An electron around a charged core in a ring with a magnetic field and a Robin wall: local-energy bounds

In effective atomic units, H = ½(−i∇ + A)² − 1/r acts in the 2D continuum region 0.5 < r < 1.5, with ∂ψ/∂r = 0.25ψ at r = 0.5 and ψ = 0 at r = 1.5. The vector potential A_φ = 2r describes a uniform field B = 4. States go as e^(imφ). Bound E, the second level with m = −1, from both sides. Levels are counted within that sector.

Bounds, including intermediate ones, are rounded outwards (lower ones down, upper ones up). Gaps and shortfalls come from the printed numbers.

Here ½(m/r + A_φ)² = 0.5/r² − 2 + 2r². Since −1/r − 2 + 2r² ≥ −3.5, and the second level without it is at least 12.87, E ≥ 9.370.

Put r = 0.5 + x and write the radial function as f(x). On 0 < x < 1,
  Hf = [−(1 + 4x + 4x²)f″ − (2 + 4x)f′ − (3 + 16x − 8x² − 32x³ − 16x⁴)f]/(2 + 8x + 8x²).
The boundary conditions are f′(0) = (1/4)f(0) and f(1) = 0. Any such f with one simple node and a bounded local energy e = Hf/f is the second eigenfunction of H − e, with eigenvalue 0, so E lies between the extremes of e. The node is put at x = 1/3. For e to stay finite, f needs f″(1) = −(2/3)f′(1) and f″(1/3) = −(6/5)f′(1/3).

The simplest choice is f = 52 + 13x − 920x² + 1434x³ − 588x⁴ + 9x⁵ = (1 − x)(1 − 3x)(52 + 221x − 192x² + 3x³). Then e = (1658 + 8145x + 9330x² + 6195x³ + 6320x⁴ − 2584x⁵ − 2976x⁶ + 48x⁷)/(104 + 858x + 1800x² + 238x³ − 1512x⁴ + 24x⁵), which is least near x = 0.40 and greatest at x = 1, so 9.73 ≤ E ≤ 121/7.

Degree 7 allows:
  f = (1 − x)(1 − 3x)(8 + 34x + 2x² − 95x³ + 90x⁴ − 27x⁵) = 8 + 2x − 110x² − x³ + 476x⁴ − 672x⁵ + 378x⁶ − 81x⁷,
  f′ = 2 − 220x − 3x² + 1904x³ − 3360x⁴ + 2268x⁵ − 567x⁶,
  f″ = −220 − 6x + 5712x² − 13440x³ + 11340x⁴ − 3402x⁵,
  (2 + 8x + 8x²)·Hf = 192 + 1184x − 3560x² − 11145x³ + 16576x⁴ + 11610x⁵ − 28056x⁶ + 19911x⁷ − 9568x⁸ + 696x⁹ + 3456x¹⁰ − 1296x¹¹,
  e = (192 + 1952x + 3672x² − 2313x³ − 3692x⁴ + 3781x⁵ − 1856x⁶ + 1144x⁷ + 576x⁸ − 432x⁹)/(16 + 132x + 340x² + 98x³ − 564x⁴ − 94x⁵ + 504x⁶ − 216x⁷).
Expand both polynomials in x^j(1 − x)^(9 − j):
j | numerator | denominator | ratio
0 | 192 | 16 | 12.00
1 | 3680 | 276 | 13.33
2 | 26200 | 1972 | 13.29
3 | 94175 | 7518 | 12.53
4 | 193046 | 16572 | 11.65
5 | 239978 | 21712 | 11.05
6 | 184048 | 17084 | 10.77
7 | 85327 | 7974 | 10.70
8 | 23130 | 2052 | 11.27
9 | 3024 | 216 | 14.00
The denominators are positive, so f has no other zero and e is a weighted mean of the ratios. Rows 7 and 9 prove 10.70 ≤ E ≤ 14.00.

The next level in the sector is Δ ≈ 19.9 higher. Polynomials that share a numerical solution's node, near x = 0.3463, are fitted to flatten e about its energy. Checked exactly, they give:
degree | lower | upper | gap/Δ | seconds
7 | 11.42 | 11.97 | 0.028 | 0.01
9 | 11.733 | 11.745 | 6.0e-4 | 0.02
11 | 11.73874 | 11.73936 | 3.1e-5 | 0.03
13 | 11.739027 | 11.739062 | 1.8e-6 | 0.04
16 | 11.7390449 | 11.7390461 | 6.0e-8 | 0.06

At E ≈ 11.74 the eigenfunction's series begins 1 + 0.25x − 13.5x² + 7.39x³ + 19.8x⁴ − 3.94x⁵, and f/8 begins 1 + 0.25x − 13.8x² − 0.125x³ + 59.5x⁴ − 84x⁵. The printed f of degree 7 has ⟨r⟩ ≈ 0.9854, against 0.9711 for the eigenfunction (both uncertified). Its bounds are 0.17 Δ apart, while its mean energy is only 0.0011 Δ below E (from unrounded values). With the node held at 1/3, the fit of degree 16 gives only 11.0 ≤ E ≤ 13.0, a gap of 0.10 Δ. The comparison bound falls short of the best upper bound by 0.12 Δ (potential's minimum).

Local-energy bounds on the same level with ∂ψ/∂r = −σψ at r = 1.5:
σ | lower | upper
0 | 5.403 | 5.404
0.7 | 6.145 | 6.146
7 | 9.400 | 9.401
∞ (ψ = 0) | 11.739 | 11.740